Inner projections for two particles on a sphere, with inverse-quartic repulsion

Two spin-½ fermions on the surface of a sphere in ℝ³ have H = −½(∇₁² + ∇₂²) + V, with V = 50/r⁴ along the chord r, for unit radius. E is the lowest level of symmetry ¹D°, whose states are functions of r times (x₁y₂ − x₂y₁)(z₁ − z₂) + (x₁z₂ − x₂z₁)(y₁ − y₂).

Bounds are rounded outwards (lower ones down, upper ones up). Gaps come from the printed numbers.

Write the state as f(r) times the free state with orbital momenta 1 and 2. On f, H = 4 + K + V, and means ⟨…⟩ have the weight r⁵(4 − r²) on [0, 2]. Here Krᵏ = ¼k(k + 8) rᵏ − k(k + 4) rᵏ⁻², so Kr = −5/r + (9/4)r and Kr² = −12 + 5r². Its levels are 0, 5, 12, 21, … ⟨Krᵏ⟩ = 0 and ⟨r⟩ = 32/21 give ⟨r⁻¹⟩ = 24/35, ⟨r²⟩ = 12/5, ⟨r³⟩ = 128/33, ⟨r⁴⟩ = 32/5, ⟨r⁵⟩ = 1536/143, ⟨r⁶⟩ = 128/7, ⟨r⁷⟩ = 2048/65 and ⟨r⁸⟩ = 384/7.

Schwarz's inequality gives V ≥ |g⟩⟨g|/⟨g²/V⟩ for any g. Choosing g = (K − ε)f makes this weaker repulsion solvable: it lifts as many of K's levels above ε as the quadratic form G = ⟨fg⟩ + ⟨g²/V⟩ has negative directions. Try f = 1, with Kf = 0 and 1/V = r⁴/50:
⟨r⁴f²⟩ = ⟨r⁴⟩ = 32/5.
So G = (16/125)ε² − ε, negative from 0 to 7.813. K's next level is 5, so this proves only E − 4 ≥ 5.

At ε = 7.098, two levels must be lifted:
f = 1 + 0.31r − 0.523r²
g = −1.55/r − 0.822 − 1.50288r + 1.097254r²
⟨fg⟩ ≈ −0.5661
⟨g²/V⟩ ≈ 0.2048;
f = 1 − 2.36r + 1.36r²
g = 11.8/r − 23.418 + 11.44128r − 2.85328r²
⟨fg⟩ ≈ ⟨11.8/r − 51.266 + 82.75576r − 61.703181r² + 22.293882r³ − 3.8804608r⁴⟩ ≈ −3.51990
⟨g²/V⟩ ≈ ⟨2.7848r² − 11.053296r³ + 16.368339r⁴ − 12.064024r⁵ + 5.2907822r⁶ − 1.305807r⁷ + 0.16282414r⁸⟩ ≈ 3.51953.
G ≈ [[−0.3613, −0.000290], [−0.000290, −0.00037]] is negative definite, so E − 4 ≥ 7.098. Bazley's projection on 1, 2, 4, 8 and 16 of K's eigenfunctions gives 5.000, 7.021, 7.116442, 7.11653274 and 7.116533529.

Building f from the first n of 1, r, r², …, with Rayleigh–Ritz in the same, encloses E − 4. Gaps are relative to V's shift of this level, about 7.12.
n | lower | upper | gap | time
2 | 6.84 | 8.70 | 26% | 10 ms
3 | 7.09 | 7.25 | 2.2% | 10 ms
4 | 7.11613 | 7.11714 | 0.014% | 10 ms
6 | 7.116512 | 7.116573 | 0.00086% | 20 ms
8 | 7.1165330 | 7.1165368 | 5.3×10⁻⁵% | 40 ms
12 | 7.1165335263 | 7.1165335322 | 8.3×10⁻⁸% | 70 ms
So, with Bazley's lower bound, 11.116533529 ≤ E ≤ 11.1165335322.